Bounds without integrals for a quadratic-plus-quartic potential on the line

(a) A particle on the line has H = −d²/dx² + V with V = x⁴/4 − x²/4 (ħ²/2m = 1). E₀ is its lowest energy. Enclose E₀ between the extremes of local energies.
(b) As in (a), with V = 2x⁴ − x²/4.
(c) As in (a), with V = 4x⁴ − x²/4.

Bounds are rounded outwards (lower ones down, upper ones up). Gaps and percentages come from the rounded numbers as printed.

(a) The ground state has no node, so work among even states. By symmetry all formulas are written for x > 0.

The positive function φ = exp(−∫W dx) has the local energy U = Hφ/φ = V + W′ − W², and W(0) = 0 keeps it free of a kink. Barta's inequality gives E₀ ≥ inf U. If φ has finite energy, its energy is an average of U, so E₀ ≤ sup U too.

With W = ax, U = x⁴/4 − (a² + 1/4)x² + a, and inf U is largest near a = 0.500. For W = x/2,
  W′ = 1/2 and W² = x²/4
  U = x⁴/4 − x²/2 + 1/2
  U − 1/4 = x⁴/4 − x²/2 + 1/4 = (1/4)(x² − 1)² ≥ 0
so E₀ ≥ 1/4 = 0.25.

With W = bx² + ax, U = (1/4 − b²)x⁴ − 2abx³ − (a² + 1/4)x² + 2bx + a, and inf U is largest near a = 0.426 and b = 0.218. For W = x²/4 + 5x/12,
  W′ = x/2 + 5/12 and W² = x⁴/16 + 5x³/24 + 25x²/144
  U = 3x⁴/16 − 5x³/24 − 61x²/144 + x/2 + 5/12
  U − 5/12 = 3x⁴/16 − 5x³/24 − 61x²/144 + x/2 = x(x − 4/3)²(3x/16 + 215/768) + (3/256)x(x − 4/9)² ≥ 0
so E₀ ≥ 5/12 > 0.416.

The same form can make sup U small instead. For W = x²/2 + x/4,
  W′ = x + 1/4 and W² = x⁴/4 + x³/4 + x²/16
  U = −x³/4 − 5x²/16 + x + 1/4
  3/4 − U = x³/4 + 5x²/16 − x + 1/2 = (x − 1)²(x/4 + 1/4) + (9/16)(x − 2/3)² ≥ 0
so E₀ ≤ 3/4 = 0.75. Here φ = e^(−x³/6 − x²/8) decays.

So 0.416 ≤ E₀ ≤ 0.750, a gap of 58% of the zero-point energy (0.577). Numerically (uncertified) E₀ ≈ 0.5148. On the same scale the lower bounds 0.250 and 0.416 miss it by 46% and 17%, and the upper by 41%.

(b) With W = ax, U = 2x⁴ − (a² + 1/4)x² + a, and inf U is largest near a = 1.19. For W = x,
  W′ = 1 and W² = x²
  U = 2x⁴ − 5x²/4 + 1
  U − 4/5 = 2x⁴ − 5x²/4 + 1/5 = 2(x² − 5/16)² + 3/640 ≥ 0
so E₀ ≥ 4/5 = 0.8.

With W = bx² + ax, U = (2 − b²)x⁴ − 2abx³ − (a² + 1/4)x² + 2bx + a, and inf U is largest near a = 1.11 and b = 0.526. For W = x²/2 + 9x/8,
  W′ = x + 9/8 and W² = x⁴/4 + 9x³/8 + 81x²/64
  U = 7x⁴/4 − 9x³/8 − 97x²/64 + x + 9/8
  U − 219/200 = 7x⁴/4 − 9x³/8 − 97x²/64 + x + 3/100 = (x − 4/5)²(7x²/4 + 67x/40 + 141/3200) + (1/3200)(x − 12/5)² ≥ 0
so E₀ ≥ 219/200 > 1.09.

The same form can make sup U small instead. For W = 3x²/2 + x/2,
  W′ = 3x + 1/2 and W² = 9x⁴/4 + 3x³/2 + x²/4
  U = −x⁴/4 − 3x³/2 − x²/2 + 3x + 1/2
  9/5 − U = x⁴/4 + 3x³/2 + x²/2 − 3x + 13/10 = (x − 2/3)²(x²/4 + 11x/6 + 329/117) + (5/234)(x − 23/15)² ≥ 0
so E₀ ≤ 9/5 = 1.8. Here φ = e^(−x³/2 − x²/4) decays.

So 1.09 ≤ E₀ ≤ 1.80, a gap of 56% of the zero-point energy (1.27). Numerically (uncertified) E₀ ≈ 1.263. On the same scale the lower bounds 0.80 and 1.09 miss it by 36% and 14%, and the upper by 42%.

(c) With W = ax, U = 4x⁴ − (a² + 1/4)x² + a, and inf U is largest near a = 1.54. For W = 3x/2,
  W′ = 3/2 and W² = 9x²/4
  U = 4x⁴ − 5x²/2 + 3/2
  U − 71/64 = 4x⁴ − 5x²/2 + 25/64 = 4(x² − 5/16)² ≥ 0
so E₀ ≥ 71/64 > 1.10.

With W = bx² + ax, U = (4 − b²)x⁴ − 2abx³ − (a² + 1/4)x² + 2bx + a, and inf U is largest near a = 1.44 and b = 0.730. For W = 4x²/5 + 7x/5,
  W′ = 8x/5 + 7/5 and W² = 16x⁴/25 + 56x³/25 + 49x²/25
  U = 84x⁴/25 − 56x³/25 − 221x²/100 + 8x/5 + 7/5
  U − 7/5 = 84x⁴/25 − 56x³/25 − 221x²/100 + 8x/5 = (84/25)x²(x − 2/3)² + (56/25)x(x − 5/6)² + 3x²/100 + 2x/45 ≥ 0
so E₀ ≥ 7/5 = 1.4.

The same form can make sup U small instead. For W = 2x² + x,
  W′ = 4x + 1 and W² = 4x⁴ + 4x³ + x²
  U = −4x³ − 5x²/4 + 4x + 1
  11/5 − U = 4x³ + 5x²/4 − 4x + 6/5 = (x − 1/2)²(4x + 4) + (5/4)(x − 2/5)² ≥ 0
so E₀ ≤ 11/5 = 2.2. Here φ = e^(−2x³/3 − x²/2) decays.

So 1.40 ≤ E₀ ≤ 2.20, a gap of 49% of the zero-point energy (1.63). Numerically (uncertified) E₀ ≈ 1.626. On the same scale the lower bounds 1.10 and 1.40 miss it by 32% and 14%, and the upper by 35%.